Contact forces on a line: energy bounds for AAAABB with masses 6 : 1

Particles on a continuous line, at zero total momentum, have H = Σpᵢ²/2mᵢ − Σgᵢⱼ δ(xᵢ − xⱼ), with ħ = 1, masses m_A = 6 and m_B = 1, and couplings g_AA = 1, g_AB = 4 and g_BB = 0. Like particles are bosons. Bound the bottom E of the spectrum of AAAABB, and test its stability.

Bounds given as decimals are rounded outwards (lower ones down, upper ones up), and decimal values of ε down. Percentages come from the printed numbers.

Pairs. If the kinetic energy is shared out as Σaᵢⱼpᵢⱼ², with pᵢⱼ conjugate to xᵢ − xⱼ, each attractive pair contributes at least −g²/4a. With μ the reduced mass, the naive a = 1/(10μ) drops the pairs' overall motion, and Hall and Post's a = (mᵢ + mⱼ)/(2μΣm) does not. Their optimized version also mixes spectators' momenta into each pᵢⱼ (particles are numbered alphabetically). Percentages are gaps to the best upper bound, relative to its size.
The attractive pairs AA and AB get a = (1/30, 7/60) and E ≥ 6 × (−15/2) + 8 × (−240/7) = −2235/7 (123%), or a = (1/13, 49/312) and E ≥ 6 × (−13/4) + 8 × (−1248/49) = −21879/98 (56%). With p₁₂ = (p₁ − p₂)/2 and p₁₅ = (p₁ − p₅)/2 + (3/16)(p₂ + p₃ + p₄) + (1/4)p₆, the shares can be a = (0.04000, 0.2218), rounded down, and E ≥ −181.8 (27%).

Orderings. Cut space into the orderings of the particles, and split each contact's g into shares y and y′ for the two orderings that meet there. In one ordering, give the particles numbers u that step up by y from left to right. Completing the squares |∂ᵢΨ + 2mᵢuᵢΨ|², with Σmu shifted to 0, absorbs those shares and leaves the energy ε = −2[Σmu² − (Σmu)²/Σm], so E ≥ min ε. One choice is y = g/2. Another is Barta's, 2mᵢuᵢ = −∂ᵢ ln ψ for ψ = exp(−Σκᵢⱼ|xᵢ − xⱼ|) with κ = μg, and then ε is ψ's local energy. Mirror images are counted together.
Here κ = 3 (AA), 24/7 (AB) and 0 (BB).
ordering | ε for y = g/2 | 2mu from ψ | its ε
AAAABB | −558/13 | −111/7, −69/7, −27/7, 15/7, 96/7, 96/7 | −10719/49
AAABAB | −3202/13 | −111/7, −69/7, −27/7, 48/7, 9, 96/7 | −7575/49
AAABBA | −2538/13 | −111/7, −69/7, −27/7, 48/7, 48/7, 111/7 | −4815/49
AABAAB | −14817/52 | −111/7, −69/7, 0, 3, 9, 96/7 | −6399/49
AABABA | −7630/13 | −111/7, −69/7, 0, 3, 48/7, 111/7 | −3639/49
AABBAA | −246 | −111/7, −69/7, 0, 0, 69/7, 111/7 | −2847/49
ABAAAB | −2833/13 | −111/7, −48/7, −3, 3, 9, 96/7 | −7191/49
ABAABA | −1821/4 | −111/7, −48/7, −3, 3, 48/7, 111/7 | −633/7
BAAAAB | −181/4 | −96/7, −9, −3, 3, 9, 96/7 | −9951/49
Halving is limited by AABABA, where u = (0, 1/2, 5/2, 9/2, 13/2, 17/2) and E ≥ −2[605 − 90²/26] = −7630/13 (311%). Barta's choice is limited by AAAABB, and gives E ≥ −10719/49 (53%).

Best shares. Maximizing min ε, with y + y′ ≥ g at each contact, is a convex problem, whose solution is rounded here. The last column compares its multipliers with the orderings' probabilities in the best one-term trial state, each rounded so that they add up to 1.
ordering | y | ε | probability
AAAABB | 0.5, 0.5, 0.5, 5.23, 0 | −147.1 | 0.190 / 0.147
AAABAB | 0.5, 0.5, 3.11, −1.23, 4.48 | −147.1 | 0.145 / 0.136
AAABBA | 0.5, 0.5, 3.42, 0, −0.48 | −147.1 | 0.061 / 0.081
AABAAB | 0.5, 1.04, 0.89, 0.5, 4.73 | −147.7 | 0.141 / 0.145
AABABA | 0.5, 1.27, 0.58, 2.52, −0.73 | −147.2 | 0.062 / 0.087
AABBAA | 0.5, 1.48, 0, 1.48, 0.5 | −146.7 | 0.025 / 0.036
ABAAAB | −1, 2.96, 0.5, 0.5, 4.84 | −146.9 | 0.167 / 0.172
ABAABA | −0.84, 2.73, 0.5, 2.73, −0.84 | −147.0 | 0.038 / 0.052
BAAAAB | 5, 0.5, 0.5, 0.5, 5 | −147.3 | 0.171 / 0.144
So E ≥ −147.7, and with six decimals in y, E ≥ −147.2 (3.0%, 0.08 s).

Upper bounds. The state exp(−Σ c × gap between neighbours) is continuous if each rate c depends only on the two groups that the gap separates, and an ordering then has weight Π1/c, as does its mirror image.
Barta's ψ has c = 111/7 (A|AAABB), 96/7 (B|AAAAB), 180/7 (AA|AABB), 159/7 (AB|AAAB), 192/7 (BB|AAAA), 207/7 (AAA|ABB) and 180/7 (AAB|AAB), and the weighted mean of its ε gives E ≤ −134.9. Rates (20, 12, 31, 26, 24, 32, 30) give −141.9, and a sum of six such terms gives −142.9 (9.6 s).

Result. The same method bounds the fragments, whose energies are the break-up thresholds. For the whole cluster, −147.2 ≤ E ≤ −142.9. The thresholds obey E(AAABB) ≥ −87.2, E(AAAAB) ≥ −78.4, E(AAAB) + E(AB) ≥ −51.9 and E(AABB) + E(AA) ≥ −44.5, and the rest are no lower than the last, so AAAABB is stable by at least 55.